An angle-dependent inverse-square term in three dimensions

(a) In polar coordinates in three dimensions, let K = −∇² + 4r² + V(θ)/r² with V = cos θ − 2 cos²θ (ħ²/2m = 1). Decide whether K is bounded below, and if so enclose its lowest energy E₀.
(b) As in (a), with V = 2 cos θ − 2 cos²θ.
(c) As in (a), with V = 4 cos θ − 2 cos²θ.

Bounds are rounded outwards (lower ones down, upper ones up). Gaps and percentages come from the rounded numbers as printed.

(a) Let Λ be the lowest level of the angular operator H = L² + V. The radial problem has Λ/r², so by Hardy's inequality K is bounded below if Λ > −1/4, and not if Λ < −1/4. The ground state of H has no node, so work among functions of θ alone. The angular Laplacian is Δψ = ψ″ + ψ′ cot θ, with weight sin θ. With c = cos θ ∈ [−1, 1], V = c − 2c².

For real W(θ), integrating ‖ψ′ + Wψ‖² by parts gives H = A†A + U, with A = d/dθ + W and U = V + div W − W², where div W = W′ + W cot θ. As A†A ≥ 0, Λ ≥ inf U, and a number lies under U if the difference can be written with no negative term. With W = (bc + a) sin θ, U = b²c⁴ + 2abc³ + (a² − b² + 3b − 2)c² + (−2ab + 2a + 1)c − a² − b, and inf U is largest near a = −0.551 and b = 0.505. For W = (12c/25 − 13/25) sin θ,
  div W = 36c²/25 − 26c/25 − 12/25 and W² = −144c⁴/625 + 312c³/625 − c²/25 − 312c/625 + 169/625
  U = 144c⁴/625 − 312c³/625 − 13c²/25 + 287c/625 − 469/625
  U + 9/8 = (c + 3/4)²[(1 − c)(384/625 − 144c/625) + 2/625] + (c/125 + 17/625) ≥ 0
so Λ ≥ −9/8 = −1.125.

Take ψ = 1 − 3c/4 + c²/2, so that ψ′ = (3/4 − c) sin θ. Averaging over the normalized measure, ⟨cⁿ⁺²⟩/⟨cⁿ⟩ = (n + 1)/(n + 3) and odd moments vanish, so ⟨c²⟩ = 1/3, ⟨c⁴⟩ = 1/5 and ⟨c⁶⟩ = 1/7. Then
  norm = ⟨c⁴/4 − 3c³/4 + 25c²/16 − 3c/2 + 1⟩ = 1/20 + 25/48 + 1 = 377/240
  kinetic = ⟨−c⁴ + 3c³/2 + 7c²/16 − 3c/2 + 9/16⟩ = −1/5 + 7/48 + 9/16 = 61/120
  potential = ⟨−c⁶/2 + 7c⁵/4 − 31c⁴/8 + 73c³/16 − 7c²/2 + c⟩ = −1/14 − 31/40 − 7/6 = −1691/840
and Λ ≤ (61/120 − 1691/840)/(377/240) = −2528/2639 < −0.9579.

So −1.1250 ≤ Λ ≤ −0.9579, a gap of 23% of Λ's distance from the Hardy limit (0.713). Numerically (uncertified) Λ ≈ −0.96338. On the same scale the lower bound misses it by 23%, and the upper by 0.77%. As Λ < −1/4, K is unbounded below: shrinking a state sends its energy to −∞.

(b) With c = cos θ ∈ [−1, 1], V = 2c − 2c².

With W = (bc + a) sin θ, U = b²c⁴ + 2abc³ + (a² − b² + 3b − 2)c² + (−2ab + 2a + 2)c − a² − b, and inf U is largest near a = −1.02 and b = 0.243. For W = (c/4 − 1) sin θ,
  div W = 3c²/4 − 2c − 1/4 and W² = −c⁴/16 + c³/2 − 15c²/16 − c/2 + 1
  U = c⁴/16 − c³/2 − 5c²/16 + c/2 − 5/4
  U + 63/40 = c⁴/16 − c³/2 − 5c²/16 + c/2 + 13/40 = (c + 3/4)²[(1 − c)(17/32 − c/16) + 3/256] + (5c/256 + 401/20480) ≥ 0
so Λ ≥ −63/40 = −1.575.

Take ψ = 1 − 3c/2 + c², so that ψ′ = (3/2 − 2c) sin θ. Averaging over the normalized measure, ⟨cⁿ⁺²⟩/⟨cⁿ⟩ = (n + 1)/(n + 3) and odd moments vanish, so ⟨c²⟩ = 1/3, ⟨c⁴⟩ = 1/5 and ⟨c⁶⟩ = 1/7. Then
  norm = ⟨c⁴ − 3c³ + 17c²/4 − 3c + 1⟩ = 1/5 + 17/12 + 1 = 157/60
  kinetic = ⟨−4c⁴ + 6c³ + 7c²/4 − 6c + 9/4⟩ = −4/5 + 7/12 + 9/4 = 61/30
  potential = ⟨−2c⁶ + 8c⁵ − 29c⁴/2 + 29c³/2 − 8c² + 2c⟩ = −2/7 − 29/10 − 8/3 = −1229/210
and Λ ≤ (61/30 − 1229/210)/(157/60) = −1604/1099 < −1.459.

So −1.575 ≤ Λ ≤ −1.459, a gap of 9.4% of Λ's distance from the Hardy limit (1.23). Numerically (uncertified) Λ ≈ −1.4823. On the same scale the lower bound misses it by 7.5%, and the upper by 1.9%. As Λ < −1/4, K is unbounded below: shrinking a state sends its energy to −∞.

(c) With c = cos θ ∈ [−1, 1], V = 4c − 2c².

With W = a sin θ, U = (a² − 2)c² + (2a + 4)c − a², and inf U is largest near a = −1.60. For W = −(8/5) sin θ,
  div W = −16c/5 and W² = 64/25 − 64c²/25
  U = 14c²/25 + 4c/5 − 64/25
  U + 498/175 = 14c²/25 + 4c/5 + 2/7 = (14/25)(c + 5/7)² ≥ 0
so Λ ≥ −498/175 > −2.846.

Take ψ = 1 − 2c + 3c²/2, so that ψ′ = (2 − 3c) sin θ. Averaging over the normalized measure, ⟨cⁿ⁺²⟩/⟨cⁿ⟩ = (n + 1)/(n + 3) and odd moments vanish, so ⟨c²⟩ = 1/3, ⟨c⁴⟩ = 1/5 and ⟨c⁶⟩ = 1/7. Then
  norm = ⟨9c⁴/4 − 6c³ + 7c² − 4c + 1⟩ = 9/20 + 7/3 + 1 = 227/60
  kinetic = ⟨−9c⁴ + 12c³ + 5c² − 12c + 4⟩ = −9/5 + 5/3 + 4 = 58/15
  potential = ⟨−9c⁶/2 + 21c⁵ − 38c⁴ + 36c³ − 18c² + 4c⟩ = −9/14 − 38/5 − 6 = −997/70
and Λ ≤ (58/15 − 997/70)/(227/60) = −4358/1589 < −2.742.

So −2.846 ≤ Λ ≤ −2.742, a gap of 4.1% of Λ's distance from the Hardy limit (2.55). Numerically (uncertified) Λ ≈ −2.7976. On the same scale the lower bound misses it by 1.9%, and the upper by 2.2%. As Λ < −1/4, K is unbounded below: shrinking a state sends its energy to −∞.